Two fermions and an impurity in a one-dimensional trap

Two identical fermions A of mass 3 and an atom B of mass 1 move on a continuous line, each in a harmonic trap with ħ = ω = 1. Pairs repel by gδ(x − x′), with g(AB) = 5. E is the lowest level of even parity of the internal motion, without the centre of mass's ½.

Bounds are rounded outwards (lower ones down, upper ones up). Gaps come from the printed numbers.

In mass-scaled coordinates this is a plane oscillator, where a pair of reduced mass μ makes a δ line of strength γ = g√μ: 5√(3/4) = 4.3301 for AB. Each ordering fills a wedge of angle φ, with cos²φ = (3/2) × (3/4)/3² = 1/8 (69.295°) for AAB and cos²φ = (3/4) × (3/4)/1² = 9/16 (41.410°) for ABA. Free levels are 3, 5, 5, 7, 7, 7, 9, 9, …, and hard cores on all three pairs give 1 + 180°/69.295° in AAB, so 3 ≤ E ≤ 3.598.

In the free state with (1, 1) quanta along and across AA, √π V = 2 × 4.3301 × 21/64 ≈ 2.842, so first order estimates 3 + 2.842/√π = 4.603, beyond even the hard-core value.

Weinstein weakens each line by letting it act on only n Hermite modes. With G their free resolvent, each negative eigenvalue of 1/γ + G(ε) is a level lifted above ε. Take ε = 3.23 and the mode exp(−x²/2), which leaves 2.73 for the motion across. On one line G = Γ(−1.115)/2Γ(−0.615) = −1.12375. Between lines √π G = Σⱼ C(2j, j) 4⁻ʲ cos²ʲφ/(2j + 1 − ε):
AB and the other AB: −1/2.23 − (9/32)/0.23 + (243/2048)/1.77 + 0.0556/3.77 + 0.0274/5.77 + …, so the whole series gives G = −0.89233.
On the normalized difference of the AB modes, 1/γ + G = 0.23094 − 1.12375 + 0.89233 ≈ −0.00048. Of one free level under 3.23, none can stay, so E ≥ 3.23. At 3.28, 0.099 lifts zero of one, too few.

Rayleigh–Ritz with polynomials in each wedge's polar coordinates gives upper bounds. Gaps are relative to the shift from 3, about 0.452.
n | trial functions | lower | upper | gap | time
1 | hard cores | 3.23 | 3.60 | 82% | 40 ms
2 | 10 | 3.450 | 3.481 | 6.9% | 50 ms
4 | 36 | 3.452275 | 3.452375 | 0.022% | 60 ms
8 | 78 | 3.4523372 | 3.4523431 | 0.0013% | 80 ms
16 | 170 | 3.45234208 | 3.45234260 | 0.00012% | 0.14 s
So 3.45234208 ≤ E ≤ 3.45234260.

The same methods enclose the other low levels of this symmetry.
level | free | bounds (lower at n = 8) | all cores hard
second | 5 | [5.429026, 5.429051] | 3 + 180°/69.295° ≈ 5.598 in AAB
third | 5 | [5.960229, 5.960230] | 1 + 360°/69.295° ≈ 6.195 in AAB
fourth | 7 | [7.410435, 7.410507] | 5 + 180°/69.295° ≈ 7.598 in AAB
fifth | 7 | [7.922411, 7.922413] | 3 + 360°/69.295° ≈ 8.195 in AAB
sixth | 7 | [8.266745, 8.266770] | 1 + 540°/69.295° ≈ 8.793 in AAB

Scaling all couplings:
g(AB) | lower at n = 16 | upper
0.5 | 3.1304185 | 3.1304186
2.5 | 3.3591246 | 3.3591249
10 | 3.5166014 | 3.5166026
50 | 3.5798346 | 3.5798364